Extending a lower bound as orbitals are added: two C–N π bonds of V(CN)F₄ with its C–N bond stretched to 2.10 Å

V(CN)F₄, trigonal bipyramidal at the metal, with its C–N bond stretched from 1.17 to 2.10 Å. We keep 4 electrons in 6 localized RHF/6-31G orbitals, and freeze the other 68. Filled in the mean field: 1 = πx(C–N), 2 = πz(C–N). Empty: 3 = πx*(C–N), 4 = πz*(C–N), 5 = outer px(N), 6 = outer pz(N). Outer orbitals lie beyond the valence shells.

Let a_p and b_p remove an up and a down electron from orbital p, and E_pq = a_p†a_q + b_p†b_q. Then H = Σ h_pq E_pq + ½ Σ (pq|rs) (E_pq E_rs − δ_qr E_ps) is defined by these rounded integrals, with h_pq = h_qp and (pq|rs) = (qp|rs) = (rs|pq). Any others are set to zero. That can drop small repulsion integrals. With that and the rounding, this H is only a model of the active space. Energies are in millihartree.
h11 = −1730, h22 = −1730, h33 = −1387, h44 = −1387, h55 = −788, h66 = −788, h13 = 266, h15 = 272, h24 = 266, h26 = 272, h35 = −165, h46 = −165
(11|11) = 470, (11|22) = 431, (11|33) = 378, (11|44) = 354, (11|55) = 464, (11|66) = 429, (22|22) = 470, (22|33) = 354, (22|44) = 378, (22|55) = 429, (22|66) = 464, (33|33) = 490, (33|44) = 448, (33|55) = 320, (33|66) = 305, (44|44) = 490, (44|55) = 305, (44|66) = 320, (55|55) = 502, (55|66) = 457, (66|66) = 502
(12|12) = 19, (13|13) = 140, (15|15) = 90, (24|24) = 140, (26|26) = 90, (34|34) = 21, (35|35) = 47, (46|46) = 47, (56|56) = 23
(11|13) = −101, (11|15) = −99, (11|24) = −86, (11|26) = −89, (11|35) = 72, (11|46) = 64, (22|13) = −86, (22|15) = −89, (22|24) = −101, (22|26) = −99, (22|35) = 64, (22|46) = 72, (33|13) = 64, (33|15) = −59, (33|24) = 53, (33|26) = −53, (44|13) = 53, (44|15) = −53, (44|24) = 64, (44|26) = −59, (55|13) = −141, (55|15) = −100, (55|24) = −123, (55|26) = −94, (55|35) = 86, (55|46) = 78, (66|13) = −123, (66|15) = −94, (66|24) = −141, (66|26) = −100, (66|35) = 78, (66|46) = 86
(12|34) = 12, (12|56) = 17, (13|15) = 52, (13|24) = 118, (13|26) = 45, (13|35) = −64, (13|46) = −55, (15|24) = 45, (15|26) = 69, (15|35) = −57, (15|46) = −45, (24|26) = 52, (24|35) = −55, (24|46) = −64, (26|35) = −45, (26|46) = −57, (35|46) = 38

We have numbered the empty orbitals roughly in order of falling occupation, from a preliminary diagonalization of the whole active space. We begin with orbitals 1 to 4, dropping every term of H that has another, and then bring back the others one at a time. H, E₀, the operators and the sums over orbitals always refer to the orbitals kept so far.

E₀ is the lowest energy of this finite-basis H for 4 electrons with total spin 0. ⟨H⟩ is linear in the moments γ_pq = ⟨E_pq⟩ and Γ(pq|rs) = ⟨E_pq E_rs⟩ − δ_qr γ_ps, the spin-free one- and two-electron reduced density matrices (RDMs). As H is real, we can take the state to be real, with γ_pq = γ_qp and Γ(pq|rs) = Γ(rs|pq) = Γ(qp|sr). Minimizing ⟨H⟩ over all values of the moments that meet a chosen set of necessary conditions is a semidefinite program, and gives a lower bound (the variational 2-RDM method, or bootstrap).

Our operators are the excitations E_pq, the triplet excitations M_pq = √6 b_p†a_q, the singlet pairs S_pq = b_q a_p + b_p a_q, the triplet pairs T_pq = √6 a_q a_p, the hole pairs S† and T†, and c_p = √2 a_p and c†. The square roots only clear fractions. Averaging a state over all directions of its spin leaves γ and Γ unchanged, so we always do so, for trial states too. Then γ and Γ determine the averages of our operators' products. Normal ordering gives
⟨E_pq†E_rs⟩ = δ_pr γ_qs + Γ(qp|rs)
⟨M_pq†M_rs⟩ = 3δ_pr γ_qs − Γ(qp|rs) − 2Γ(qs|rp)
⟨T_pq†T_rs⟩ = Γ(pr|qs) − Γ(ps|qr)

The N-representability conditions that we impose are:
- Sum rules, two for the number of electrons and one for the total spin: Σ γ_pp = 4, Σ_r Γ(pq|rr) = 3γ_pq and Σ_r Γ(pr|rq) = 0.
- Box bounds: 0 ≤ γ_pp ≤ 2, 0 ≤ Γ(pp|qq) ≤ 4, and any other γ is within ±1 and Γ within ±2.
- ⟨A†A⟩ ≥ 0 for each single operator A above.
- The square O†O has ⟨O†O⟩ ≥ 0 for every real combination O of the operators in a chosen basis, so that their moment matrix ⟨A†B⟩ is positive semidefinite. It has a block for each type of operator, and the constant 1 counts as type E. Complete blocks give the P (S, T), Q (S†, T†) and G (E, M) conditions.

This H is small enough to diagonalize, so we do that first. To make a trial state, we take the main kets of the exact lowest state, and optimize and round their amplitudes. This trial state, which we don't normalize, gives an upper bound. In its kets, pq creates the singlet pair a_p†b_q† + a_q†b_p†, and pp creates a_p†b_p†.
ψ = 50|11 22⟩ − 12|11 44⟩ − 12|22 33⟩ − 9|13 24⟩ + 5|13 44⟩ + 5|24 33⟩ + 4|11 24⟩ + 4|13 22⟩
Its energy is U ≈ −4448.465. The orbitals hold 1.76, 1.76, 0.24 and 0.24 electrons. By the gap we mean U minus the lower bound, and by a gain or loss a rise or fall of the lower bound. We also solve with complete blocks beforehand, and use that bound and E₀ to judge our progress and decide when to stop.

We start with an empty basis. The bound is then −8438.

At each step we look for single operators or small groups that would rule out the current minimizer, and shortlist them, mainly by cheap estimates that use ψ. We try each candidate by solving again, and keep the one that raises the bound most per operator. Those that we show or work through are picked afterwards: the winner, and a sample that favours large gains and violations. Choices are made before rounding, and ties or very near ties are broken arbitrarily. Gains, losses and computed bounds follow from the rounded gaps, so a very small gain or loss shows as zero. Moments, matrix entries, weights and other diagnostics are each rounded from unrounded values, so they can disagree in the last digits, or show as zero when small. Numbers are computed in floating point unless they are called proved. Proved bounds are rounded outwards, and the windows between them come from the printed numbers. By the minimizer we mean the optimal moments, taken near their analytic centre if they aren't unique.

In tables, O combines the new operators, and perhaps some already in the basis, so that its square has a negative average at the minimizer.

Steps 1 to 7, showing only what we keep:
step | gap | add | O | ⟨O†O⟩ | in ψ | gain
1 | 3990 | E13, E24, E31, E33 | E13 + E24 + E31 + E33 | −25 | 1.2 | 2004
2 | 1986 | E44 | E44 + 0.9 E31 + 0.8 E24 | −5.6 | 1.0 | 898
3 | 1088 | E42 | E42 + 0.6 E24 + 0.6 E44 | −5.3 | 1.5 | 473
4 | 615 | 1 | E13 + 0.9 E31 + 0.8 E44 − 1.2 | −4.6 | 2.2 | 276
5 | 339 | E11 | E13 − E24 − 0.9 E11 | −4.5 | 3.0 | 118
6 | 221.0 | E12, E34, E43 | E12 + E34 + E43 | −12 | 0.2 | 136.7
7 | 84.3 | E21 | E12 + E21 | −3.4 | 0.32 | 36.3

The dual solution is a certificate: it writes ⟨H⟩ as the bound plus nonnegative terms, such as weighted squares. A term's slack is its value in ψ, so the slacks add up to the gap and show where the bound, or ψ, falls short. In a tight certificate, an operator's square can therefore have a large weight only if the operator nearly annihilates ψ. A certificate's split into squares isn't unique, so squares that we quote in different places can come from different splits. If a square averages to −v at the minimizer, forcing it up to zero should raise the bound by about kv²/2, where k is its stiffness. A new operator often gains more than that, since it allows other squares too. One extra solve gives the stiffness of every square: 1/k = gᵀ(∇²Φ)⁻¹g, where g is the gradient of that average with respect to the independent moments, and Φ = −μ Σ log det is the interior-point solver's barrier, summed over the blocks and scalar inequalities, at the central path's point with μ = gap/200.

Step 8. The gap is 48.0. We try 23 candidates, and show 8.
add | lowest eigenvector of the enlarged matrix | eigenvalue −v | eigenvector's square in ψ | k | kv²/2 | gain
M11, M13 | M13 + 0.3 M11 | −0.085 | 0.22 | 110 | 0.4 | 1.0
M13, M24, M31, M42 | 0.6 M13 + 0.6 M24 − 0.4 M31 − 0.4 M42 | −2.6 | 0.62 | 0.038 | 0.1 | 14.5
M13, M31 | 0.9 M13 − 0.5 M31 | −1.5 | 0.50 | 6.6 | 7.4 | 7.2
M24, M42 | 0.9 M24 − 0.5 M42 | −1.5 | 0.50 | 6.6 | 7.4 | 7.2
S11, S33 | 0.9 S33 + 0.5 S11 | −1.0 | 0.33 | 15 | 7.5 | 7.2
S33, S44 | 0.7 S33 + 0.7 S44 | −0.66 | 0.24 | 21 | 4.6 | 3.0
S11†, S33† | 0.9 S11† + 0.5 S33† | −1.0 | 0.33 | 15 | 7.5 | 7.1
S22†, S44† | 0.9 S22† + 0.5 S44† | −1.0 | 0.33 | 15 | 7.5 | 7.1
We keep M13, M24, M31 and M42. To see why M13 and M31 go together, note that M13|22 33⟩ = −M31|11 22⟩. These kets have amplitudes −12 and 50 in ψ, so they cancel in M13 − 0.24 M31. Its square averages to 0.15 in ψ, against 0.36 for M13 alone. The new certificate has M31 in the square of M13 − 0.38 M31, with weight 5.1.

With 16 operators added, the gap is 33.5. We stop here to keep the program small. We try removing each operator in turn, but drop none.

The sum-of-squares certificate for the conditions that we chose, rounded to rational numbers and verified in exact arithmetic, proves E₀ ≥ −4482.1.

With the trial state, we have proved −4482.1 ≤ E₀ ≤ −4448.4, a window of 33.7. Our earlier diagonalization gave E₀ ≈ −4449.2, so the lower bound is off by 32.9 and the upper by 0.8.

Now bring back orbital 5, outer px(N). That can lower E₀, so the last lower bound need not hold.

As before, we first diagonalize H, solve with complete blocks, and make a trial state:
ψ = 50|11 22⟩ − 13|11 44⟩ − 12|22 33⟩ − 9|13 24⟩ + 5|11 24⟩ + 5|13 44⟩ + 5|24 33⟩ + 4|13 22⟩ − 2|15 22⟩ − 2|22 35⟩ − 2|22 55⟩ − |24 55⟩ + |35 44⟩ + |44 55⟩
Its energy is U ≈ −4456.769. The orbitals hold 1.75, 1.74, 0.24, 0.26 and 0.01 electrons.

With the basis that we have, the bound is −8232.

No operator in the basis acts on the new orbital yet. So for as long as box bounds account for over 30% of the gap, we try whole classes of operators that do, and keep the class that gains most per operator if it closes at least a fifth of the gap. The gap is 3775.
The off-diagonal moments that lower the minimizer's energy most, relative to ψ, are Γ(13|55) = 2 (0.00 in ψ; coefficient −282 in ⟨H⟩, counting every term with this moment), γ15 = −1 (−0.06 in ψ; coefficient 544 in ⟨H⟩), Γ(24|55) = 2 (0.00 in ψ; coefficient −246 in ⟨H⟩) and Γ(15|55) = 2 (0.00 in ψ; coefficient −200 in ⟨H⟩).
add | gain
E15, E25, E35, E45 | 2783
E15, E25, E35, E45, E51, E52, E53, E54, E55 | 3731
E51, E52, E53, E54 | 2615
M15, M25, M35, M45 | 950
M15, M25, M35, M45, M51, M52, M53, M54, M55 | 2002
M51, M52, M53, M54 | 583
S15, S25, S35, S45, S55 | 567
S15†, S25†, S35†, S45†, S55† | 376
T15, T25, T35, T45 | 0
T15†, T25†, T35†, T45† | 0
We keep E15, E25, E35 and E45.

The gap is 992.
Slack in each block or other part of the certificate, leaving out any that rounds to zero: box bounds 934, single operators 2, E 53, M 3.
Terms with most slack, taking at most one from each block: 114(2 − Γ(15|35)) has 227; 103(2 − Γ(13|55)) has 206.
Off the diagonal, the energy is lowered most by Γ(13|55) = 2 (0.00 in ψ; coefficient −282 in ⟨H⟩), Γ(24|55) = 2 (0.00 in ψ; coefficient −246 in ⟨H⟩), Γ(35|55) = −2 (0.00 in ψ; coefficient 172 in ⟨H⟩) and Γ(15|55) = 1.64 (0.00 in ψ; coefficient −200 in ⟨H⟩).
add | gain
E51, E52, E53, E54 | 512
E51, E52, E53, E54, E55 | 948
M15, M25, M35, M45 | 319
M15, M25, M35, M45, M51, M52, M53, M54, M55 | 919
M51, M52, M53, M54 | 111
S15, S25, S35, S45, S55 | 422
S15†, S25†, S35†, S45†, S55† | 260
T15, T25, T35, T45 | 301
T15†, T25†, T35†, T45† | 0
We keep E51, E52, E53, E54 and E55.

Steps 1 to 3, showing only what we keep:
step | gap | add | O | ⟨O†O⟩ | in ψ | gain
1 | 44.2 | M11 | M13 + 0.7 M11 − 0.3 M31 | −0.60 | 0.084 | 4.8
2 | 39.4 | M44 | M24 − 0.7 M44 − 0.3 M42 | −0.53 | 0.056 | 2.8
3 | 36.6 | M22 | M22 + 0.7 M11 + 0.7 M24 + 0.6 M13 | −0.69 | 0.29 | 3.1

Step 4. The gap is 33.5. We try 22 candidates, and show 8.
Terms with most slack: the square of E24 + 0.98 E15 + 0.98 E13 + 0.95 E33 + … with weight 89 has 16.
(a) The minimizer has Γ(15|53) = −0.016 (0.002 in ψ; coefficient −114 in ⟨H⟩), Γ(11|55) = 0.013, Γ(13|55) = 0.007, Γ(15|51) = 0.013, Γ(33|55) = 0.007 and Γ(35|53) = 0.007. For O = T15 − T35,
⟨O†O⟩ = [Γ(11|55) − Γ(15|51)] + [Γ(33|55) − Γ(35|53)] − 2[Γ(13|55) − Γ(15|53)] = 0.000 + 0.000 − 0.046 = −0.046, against 0 in ψ.
Adding T15 and T35 would give the enlarged matrix the lowest eigenvalue −0.023, whose eigenvector's square has stiffness 1900, which suggests a gain of 0.5. They gain 0.9.
(b) The minimizer has Γ(14|45) = −0.13 (0.00 in ψ; coefficient 0 in ⟨H⟩). For A = M15, B = M44 and C = M24,
⟨A†A⟩ = 3γ55 − 2Γ(11|55) − Γ(15|51) = 0
⟨A†B⟩ = −2Γ(14|45) − Γ(15|44) = 0.27, ⟨B†B⟩ = 3γ44 − 3Γ(44|44) = 1.00
⟨A†C⟩ = −2Γ(12|45) − Γ(15|42) = −0.05, ⟨B†C⟩ = −3Γ(24|44) = 0.45, ⟨C†C⟩ = 3γ44 − 2Γ(22|44) − Γ(24|42) = 0.67
So O = A − 0.4B + 0.3C has ⟨O†O⟩ = −0.13, against 0.051 in ψ.
Adding M15 would give eigenvalue −0.17 and stiffness 0.45, so we expect less than 0.1. It gains 2.4.
Gains from other candidates: M12 and M21 → 1.1; M51 → 0.4; S15 and S33 → 0.6; S33 and S44 → 3.3; S11† and S22† → 2.9; S11†, S22† and S44† → 2.9.
We keep M15, which moves an electron from outer px(N) to πx(C–N) and flips its spin. Note that M15|22 35⟩ = −M31|11 22⟩. These kets have amplitudes −2 and 50 in ψ, so they cancel in M15 − 0.04 M31. Its square averages to 0.013 in ψ, against 0.022 for M15 alone. The new certificate has M15 in the square of M15 − 0.04 M22 − 0.04 M44 − 0.03 M31 + …, with weight 115, and its cross terms with M15 supply 21 of the coefficient 104 of Γ(13|15) in ⟨H⟩.

Step 5. The gap is 31.1. We try 23 candidates, and show 9.
(a) The minimizer has Γ(15|15) = −0.158 (−0.07 in ψ; coefficient 90 in ⟨H⟩), Γ(11|55) = 0.012 (0.002 in ψ), γ11 = 1.58, γ55 = 0.014 and Γ(15|51) = 0.012. For O = M15 − 0.1 M51,
⟨O†O⟩ = [3γ55 − 2Γ(11|55) − Γ(15|51)] + 0.01[3γ11 − 2Γ(11|55) − Γ(15|51)] + 0.6Γ(15|15) = 0.006 + 0.047 − 0.095 = −0.042, against 0.030 in ψ.
Adding M51 would give eigenvalue −0.053 and stiffness 1400, so we expect 2.0. It gains 3.1.
(b) The minimizer has Γ(23|52) = −0.081 (−0.01 in ψ; coefficient 0 in ⟨H⟩), γ33 = 0.48, γ35 = −0.007, Γ(23|32) = −0.09 and Γ(25|52) = −0.007. For O = E25 + 0.2 E23,
⟨O†O⟩ = [γ55 + Γ(25|52)] + 0.04[γ33 + Γ(23|32)] + 0.4[γ35 + Γ(23|52)] = 0.0070 + 0.0156 − 0.0352 = −0.0126, against 0.0052 in ψ.
Adding E23 would give eigenvalue −0.019 and stiffness 43, so we expect less than 0.1. It gains 0.0.
Gains from other candidates: M12 and M21 → 1.3; S11 and S55 → 1.3; S33 and S44 → 3.7; S33 and S55 → 0.8; S11† and S22† → 3.3; S22† and S24† → 0.4; T12 and T34 → 0.2.
We keep M51, which moves an electron from πx(C–N) to outer px(N) and flips its spin. Note that M15|22 55⟩ = −M51|11 22⟩. These kets have amplitudes −2 and 50 in ψ, so they cancel in M15 − 0.04 M51. Its square averages to 0.012 in ψ, against 0.022 for M15 alone. The new certificate has M51 in the square of M15 + 0.08 M13 − 0.06 M51 − 0.05 M31 + …, with weight 110, and its cross terms with M51 supply 39 of the coefficient 90 of Γ(15|15) in ⟨H⟩.

Step 6. The gap is 28.03. We try 22 candidates, and show 8.
add | eigenvector | −v | in ψ | k | kv²/2 | gain
M35 | 0.7 M35 − 0.5 M13 − 0.3 M11 − 0.2 M22 + … | −0.17 | 0.025 | 0.17 | <0.01 | 2.19
S22, S33, S44 | 0.7 S44 + 0.7 S33 + 0.2 S22 | −1.2 | 0.15 | 0.33 | 0.24 | 3.80
S22, S44 | 0.9 S44 + 0.3 S22 | −0.21 | 0.12 | 52 | 1.1 | 0.79
S24, S44 | 0.8 S44 + 0.6 S24 | −0.14 | 0.086 | 110 | 1.1 | 0.73
S33, S44 | 0.7 S44 + 0.7 S33 | −1.1 | 0.25 | 8.7 | 5.3 | 3.80
S33, S55 | 0.8 S55 + 0.6 S33 | −0.12 | 0.10 | 67 | 0.48 | 0.79
S11†, S22† | 0.7 S22† + 0.7 S11† | −1.0 | 0.26 | 8.2 | 4.1 | 3.41
S22†, S24† | 0.8 S22† − 0.6 S24† | −0.11 | 0.085 | 100 | 0.61 | 0.47
We keep M35, which moves an electron from outer px(N) to πx*(C–N) and flips its spin. Since M35 takes an electron from the nearly empty outer px(N), it nearly annihilates ψ, and its square averages to only 0.020 there. The new certificate has M35 in the square of M35 − 0.56 M13 − 0.36 M11 − 0.23 M15 + …, with weight 18, and its cross terms with M35 supply 25 of the coefficient 104 of Γ(13|51) in ⟨H⟩.

Step 7. The gap is 25.84. We try 22 candidates, and show 8.
add | eigenvector | −v | in ψ | k | kv²/2 | gain
M34, M43 | 0.7 M34 − 0.7 M43 | −0.89 | 0.52 | 3.3 | 1.3 | 1.26
M53 | 0.8 M35 − 0.6 M15 − 0.1 M53 + 0.05 M44 + … | −0.031 | 0.032 | 650 | 0.31 | 0.97
S24, S44 | 0.8 S44 + 0.6 S24 | −0.10 | 0.078 | 110 | 0.55 | 0.39
S33, S44 | 0.7 S44 + 0.7 S33 | −1.0 | 0.25 | 8.5 | 4.3 | 3.14
S33, S55 | 0.9 S55 + 0.5 S33 | −0.068 | 0.080 | 120 | 0.28 | 0.49
S11†, S22† | 0.7 S22† + 0.7 S11† | −1.0 | 0.26 | 7.6 | 3.8 | 2.74
S11†, S22†, S33† | 0.7 S11† + 0.7 S22† + 0.2 S33† | −1.0 | 0.18 | 0.30 | 0.15 | 2.74
S22†, S44† | 0.9 S22† + 0.3 S44† | −0.12 | 0.12 | 43 | 0.31 | 0.26
We keep S33 and S44. The new certificate has S44 in the square of S44 + 0.98 S33, with weight 3.5, and its cross terms with S44 supply 14 of the coefficient 21 of Γ(34|34) in ⟨H⟩.

With 17 operators added, the gap is 22.70. We stop here, and accept this gap against the 13.94 that complete blocks would leave. We try removing each operator in turn, and drop E25, E45, E52 and E54, which add little. The gap is then 22.75.

The sum-of-squares certificate for the conditions that we chose, rounded to rational numbers and verified in exact arithmetic, proves E₀ ≥ −4479.52.

With the trial state, we have proved −4479.52 ≤ E₀ ≤ −4456.76, a window of 22.76. Our earlier diagonalization gave E₀ ≈ −4458.42, so the lower bound is off by 21.10 and the upper by 1.66.

Now bring back orbital 6, outer pz(N).

As before, we first diagonalize H, solve with complete blocks, and make a trial state:
ψ = 100|11 22⟩ − 26|11 44⟩ − 26|22 33⟩ − 18|13 24⟩ + 10|11 24⟩ + 10|13 22⟩ + 10|13 44⟩ + 10|24 33⟩ − 3|11 26⟩ − 3|11 46⟩ − 3|11 66⟩ − 3|15 22⟩ − 3|22 35⟩ − 3|22 55⟩ − 2|13 66⟩ − 2|15 26⟩ − 2|24 55⟩ + 2|33 46⟩ + 2|33 66⟩ + 2|35 44⟩ + 2|44 55⟩ − |13 46⟩ − |15 46⟩ − |24 35⟩ − |26 35⟩ + |35 46⟩
Its energy is U ≈ −4470.952. The orbitals hold 1.73, 1.73, 0.26, 0.26, 0.01 and 0.01 electrons.

With the basis that we have, the bound is −10069.

The gap is 5598.
Terms with most slack: 138(2 + Γ(15|62)) has 277; 138(2 + Γ(15|26)) has 266; 128(2 − Γ(33|46)) has 256.
Off the diagonal, the energy is lowered most by Γ(13|66) = 2 (0.00 in ψ; coefficient −246 in ⟨H⟩), Γ(22|26) = 2 (−0.04 in ψ; coefficient −198 in ⟨H⟩) and Γ(26|66) = 2 (0.00 in ψ; coefficient −200 in ⟨H⟩).
add | gain
E16, E26, E36, E46, E56 | 4718
E16, E26, E36, E46, E56, E61, E62, E63, E64, E65, E66 | 5563
E61, E62, E63, E64, E65 | 4427
M16, M26, M36, M46, M56 | 1498
M16, M26, M36, M46, M56, M61, M62, M63, M64, M65, M66 | 2554
M61, M62, M63, M64, M65 | 1171
S16, S26, S36, S46, S56, S66 | 1114
S16†, S26†, S36†, S46†, S56†, S66† | 240
T16, T26, T36, T46, T56 | 325
T16†, T26†, T36†, T46†, T56† | 33
We keep E16, E26, E36, E46 and E56.

The gap is 880.
Slack by part: box bounds 705, single operators 8, E 136, M 29, S 2.
Off the diagonal, the energy is lowered most by Γ(13|66) = 2 (0.00 in ψ; coefficient −246 in ⟨H⟩), Γ(26|66) = 1.86 (0.00 in ψ; coefficient −200 in ⟨H⟩), Γ(46|66) = −2 (0.00 in ψ; coefficient 172 in ⟨H⟩) and Γ(26|46) = 2 (0.01 in ψ; coefficient −114 in ⟨H⟩).
add | gain
E61, E62, E63, E64, E65 | 584
E61, E62, E63, E64, E65, E66 | 845
M16, M26, M36, M46, M56 | 260
M16, M26, M36, M46, M56, M61, M62, M63, M64, M65, M66 | 785
M61, M62, M63, M64, M65 | 92
S16, S26, S36, S46, S56, S66 | 332
S16†, S26†, S36†, S46†, S56†, S66† | 120
T16, T26, T36, T46, T56 | 175
T16†, T26†, T36†, T46†, T56† | 5
We keep E61, E62, E63, E64, E65 and E66.

Step 1. The gap is 35.4. We try 31 candidates, and show 14.
Slack by part: box bounds 0.1, single operators 3.0, E 28.4, M 2.7, S 1.2.
Terms with most slack: the square of E26 + 0.94 E24 + 0.9 E13 + 0.87 E33 + … with weight 99 has 14.
(a) The minimizer has Γ(24|64) = −0.06 (0.01 in ψ; coefficient −128 in ⟨H⟩) and Γ(22|44) = 0.29 (0.13 in ψ). For A = M46, B = M24 and C = M42,
⟨A†A⟩ = 3γ66 − 2Γ(44|66) − Γ(46|64) = 0.03
⟨A†B⟩ = −3Γ(24|64) = 0.19, ⟨B†B⟩ = 3γ44 − 2Γ(22|44) − Γ(24|42) = 0.70
⟨A†C⟩ = 3γ26 − Γ(24|46) − 2Γ(26|44) = −0.27, ⟨B†C⟩ = −3Γ(24|24) = 1.30, ⟨C†C⟩ = 3γ22 − 2Γ(22|44) − Γ(24|42) = 4.14
So O = A − 0.6B + 0.2C has ⟨O†O⟩ = −0.20, against 0.090 in ψ.
Adding M46 would give eigenvalue −0.24 and stiffness 1.5, so we expect less than 0.1. It gains 1.1.
(b) The minimizer has Γ(24|46) = 0.13 (0.00 in ψ; coefficient −128 in ⟨H⟩) and Γ(14|41) = 0.01 (−0.18 in ψ; coefficient 0 in ⟨H⟩). For A = M26, B = M44 and C = M11,
⟨A†A⟩ = 3γ66 − 2Γ(22|66) − Γ(26|62) = 0
⟨A†B⟩ = −2Γ(24|46) − Γ(26|44) = −0.25, ⟨B†B⟩ = 3γ44 − 3Γ(44|44) = 0.84
⟨A†C⟩ = −Γ(11|26) − 2Γ(12|61) = −0.04, ⟨B†C⟩ = −Γ(11|44) − 2Γ(14|41) = −0.65, ⟨C†C⟩ = 3γ11 − 3Γ(11|11) = 0.92
So O = A + 0.5B + 0.3C has ⟨O†O⟩ = −0.18, against 0.14 in ψ.
Adding M26 would give eigenvalue −0.21 and stiffness 0.90, so we expect less than 0.1. It gains 1.7.
(c) The minimizer has Γ(15|53) = −0.010 (0.002 in ψ; coefficient −114 in ⟨H⟩), Γ(13|55) = 0.010 (0.002 in ψ; coefficient −282 in ⟨H⟩), Γ(11|55) = 0.007, Γ(15|51) = 0.007, Γ(33|55) = 0.008 and Γ(35|53) = 0.008. For O = T15 − T35,
⟨O†O⟩ = [Γ(11|55) − Γ(15|51)] + [Γ(33|55) − Γ(35|53)] − 2[Γ(13|55) − Γ(15|53)] = 0.000 + 0.000 − 0.040 = −0.040, against 0 in ψ.
Adding T15 and T35 would give eigenvalue −0.020 and stiffness 3100, so we expect 0.6. They gain 1.3.
Gains from other candidates: M14 and M32 → 0.4; M23 and M41 → 0.4; M53 → 0.7; S11 → 0.0; S22 and S24 → 1.3; S26 → 0.0; S55 → 0.4; S66 → 0.2; S11† and S13† → 0.0; S11†, S22† and S44† → 0.0; T24 and T46 → 0.6.
We keep M26, which moves an electron from outer pz(N) to πz(C–N) and flips its spin. Note that M26|11 46⟩ = −M42|11 22⟩. These kets have amplitudes −3 and 100 in ψ, so they cancel in M26 − 0.03 M42. Its square averages to 0.012 in ψ, against 0.018 for M26 alone. The new certificate has M26 in the square of M26 + 0.04 M44 − 0.03 M42 + …, with weight 109, and its cross terms with M26 supply 18 of the coefficient 104 of Γ(24|26) in ⟨H⟩.

Step 2. The gap is 33.7. We try 31 candidates, and show 9.
(a) The minimizer has Γ(44|46) = 0.06 (0.01 in ψ; coefficient 0 in ⟨H⟩) and Γ(22|44) = 0.29 (0.13 in ψ). For A = M46, B = M24, C = M44 and D = M42,
⟨A†A⟩ = 3γ66 − 2Γ(44|66) − Γ(46|64) = 0.02
⟨A†B⟩ = −3Γ(24|64) = 0.05, ⟨B†B⟩ = 3γ44 − 2Γ(22|44) − Γ(24|42) = 0.73
⟨A†C⟩ = 3γ46 − 3Γ(44|46) = −0.24, ⟨B†C⟩ = −3Γ(24|44) = 0.45, ⟨C†C⟩ = 3γ44 − 3Γ(44|44) = 0.84
⟨A†D⟩ = 3γ26 − Γ(24|46) − 2Γ(26|44) = −0.16, ⟨B†D⟩ = −3Γ(24|24) = 1.32, ⟨C†D⟩ = 3γ24 − 3Γ(24|44) = 0.13, ⟨D†D⟩ = 3γ22 − 2Γ(22|44) − Γ(24|42) = 4.16
So O = A − 0.6B + 0.5C + 0.2D has ⟨O†O⟩ = −0.27, against 0.050 in ψ.
Adding M46 would give eigenvalue −0.19 and stiffness 0.22, so we expect less than 0.1. It gains 1.4.
(b) The minimizer has Γ(15|53) = −0.011 (0.002 in ψ; coefficient −114 in ⟨H⟩), Γ(13|55) = 0.010 (0.002 in ψ; coefficient −282 in ⟨H⟩), Γ(11|55) = 0.008, Γ(15|51) = 0.008, Γ(33|55) = 0.008 and Γ(35|53) = 0.008. For O = T15 − T35,
⟨O†O⟩ = [Γ(11|55) − Γ(15|51)] + [Γ(33|55) − Γ(35|53)] − 2[Γ(13|55) − Γ(15|53)] = 0.000 + 0.000 − 0.042 = −0.042, against 0 in ψ.
Adding T15 and T35 would give eigenvalue −0.021 and stiffness 3200, so we expect 0.7. They gain 1.4.
(c) The minimizer has Γ(26|26) = −0.142 (−0.06 in ψ; coefficient 90 in ⟨H⟩), Γ(22|66) = 0.014 (0.003 in ψ), γ22 = 1.56, γ66 = 0.015 and Γ(26|62) = 0.014. For O = M26 − 0.1 M62,
⟨O†O⟩ = [3γ66 − 2Γ(22|66) − Γ(26|62)] + 0.01[3γ22 − 2Γ(22|66) − Γ(26|62)] + 0.6Γ(26|26) = 0.003 + 0.046 − 0.085 = −0.036, against 0.035 in ψ.
Adding M62 would give eigenvalue −0.043 and stiffness 190, so we expect 0.2. It gains 2.5.
Gains from other candidates: E14 → 0.0; S15 → 0.0; S22 → 0.0; S66 → 0.4; S11† and S13† → 0.2; S22†, S44† and S66† → 0.2.
We keep M62, which moves an electron from πz(C–N) to outer pz(N) and flips its spin. Note that M26|11 66⟩ = −M62|11 22⟩. These kets have amplitudes −3 and 100 in ψ, so they cancel in M26 − 0.03 M62. Its square averages to 0.012 in ψ, against 0.018 for M26 alone. The new certificate has M62 in the square of M26 + 0.06 M24 + 0.05 M22 − 0.05 M62 + …, with weight 104, and its cross terms with M62 supply 34 of the coefficient 90 of Γ(26|26) in ⟨H⟩.

Step 3. The gap is 31.2. We try 30 candidates, and show 9.
add | eigenvector | −v | in ψ | k | kv²/2 | gain
M46 | 0.7 M46 − 0.5 M24 + 0.3 M44 − 0.2 M13 + … | −0.20 | 0.032 | 0.21 | <0.1 | 1.5
M53 | 0.8 M35 − 0.4 M15 + 0.2 M26 − 0.2 M53 + … | −0.036 | 0.043 | 230 | 0.1 | 0.7
S11 | 0.8 S33 + 0.5 S44 + 0.3 S11 | −0.16 | 0.16 | 0.29 | <0.1 | 0.0
S11, S22 | 0.7 S44 + 0.6 S33 + 0.3 S22 + 0.2 S11 | −0.31 | 0.15 | 0.10 | <0.1 | 0.4
S13 | 0.7 S33 + 0.6 S13 + 0.4 S44 | −0.17 | 0.11 | 0.086 | <0.1 | 0.2
S22 | 0.8 S44 + 0.5 S33 + 0.3 S22 | −0.19 | 0.17 | 0.25 | <0.1 | 0.0
S66 | 0.7 S66 + 0.5 S44 + 0.4 S33 | −0.10 | 0.13 | 32 | 0.2 | 0.4
S11†, S13† | 0.7 S11† − 0.7 S13† | −0.070 | 0.089 | 110 | 0.3 | 0.1
T15, T35 | 0.7 T15 − 0.7 T35 | −0.021 | 0 | 3300 | 0.7 | 1.4
We keep M46, which moves an electron from outer pz(N) to πz*(C–N) and flips its spin. Since M46 takes an electron from the nearly empty outer pz(N), it nearly annihilates ψ, and its square averages to only 0.018 there. The new certificate has M46 in the square of M46 − 0.6 M24 + 0.52 M35 + 0.27 M44 + …, with weight 10.

Step 4. The gap is 29.69. We try 47 candidates, and show 7.
add | eigenvector | −v | in ψ | k | kv²/2 | gain
M33 | 0.6 M24 + 0.5 M33 + 0.5 M22 − 0.4 M13 + … | −0.051 | 0.054 | 0.25 | <0.01 | 0.16
M66 | 0.6 M66 − 0.5 M35 + 0.4 M46 − 0.3 M15 + … | −0.025 | 0.018 | 510 | 0.16 | 0.52
S11 | 0.8 S33 + 0.5 S44 + 0.3 S11 | −0.16 | 0.16 | 0.26 | <0.01 | 0.00
S22, S24 | 0.8 S44 + 0.4 S24 + 0.4 S33 + 0.2 S22 | −0.28 | 0.057 | 0.13 | 0.01 | 1.57
S11†, S13† | 0.7 S11† − 0.7 S13† | −0.050 | 0.089 | 98 | 0.12 | 0.07
T15, T35 | 0.7 T15 − 0.7 T35 | −0.019 | 0 | 3200 | 0.58 | 1.08
T26, T46 | 0.7 T26 − 0.7 T46 | −0.019 | 0 | 3200 | 0.58 | 1.20
We keep S22 and S24.

Steps 5 and 6, showing only what we keep:
step | gap | add | O | ⟨O†O⟩ | in ψ | gain
5 | 28.12 | S66 | S66 + 0.6 S44 + 0.3 S22 | −0.16 | 0.077 | 1.42
6 | 26.70 | T15, T35 | T15 − T35 | −0.034 | 0 | 1.30

With 19 operators added, the gap is 25.40. We stop here, and accept this gap against the 14.99 that complete blocks would leave. We try removing each operator in turn, and drop E61 and E63, which add little. The gap is then 25.43.

The sum-of-squares certificate for the conditions that we chose, rounded to rational numbers and verified in exact arithmetic, proves E₀ ≥ −4496.39. These are some of its main squares:
weight | operator | slack
429 | E26 + 0.15 E15 − 0.12 E46 + 0.11 E24 + … | 3.1
407 | E15 − 0.38 E35 + 0.11 E13 − 0.08 E53 + … | 2.9
126 | E33 + 0.8 E24 + 0.66 E44 − 1.05 + … | 6.1
59 | E13 − 0.8 E55 − 0.72 E35 + 0.93 + … | 3.5
10 | M13 + 0.76 M11 + 0.43 M44 + 0.43 M22 + … | 0.6

With the trial state, we have proved −4496.39 ≤ E₀ ≤ −4470.95, a window of 25.44. Our earlier diagonalization gave E₀ ≈ −4472.66, so the lower bound is off by 23.73 and the upper by 1.71.

Here is a summary, with the gaps that complete blocks would leave, alone and with the T1 and T2 conditions (⟨O†O + OO†⟩ ≥ 0 for every cubic O):
orbitals | operators kept | gap | with P, Q and G | with T1 and T2 too
4 | 16 | 33.5 | 13.25 | 9.01
5 | 29 | 22.75 | 13.94 | 8.79
6 | 46 | 25.43 | 14.99 | 7.77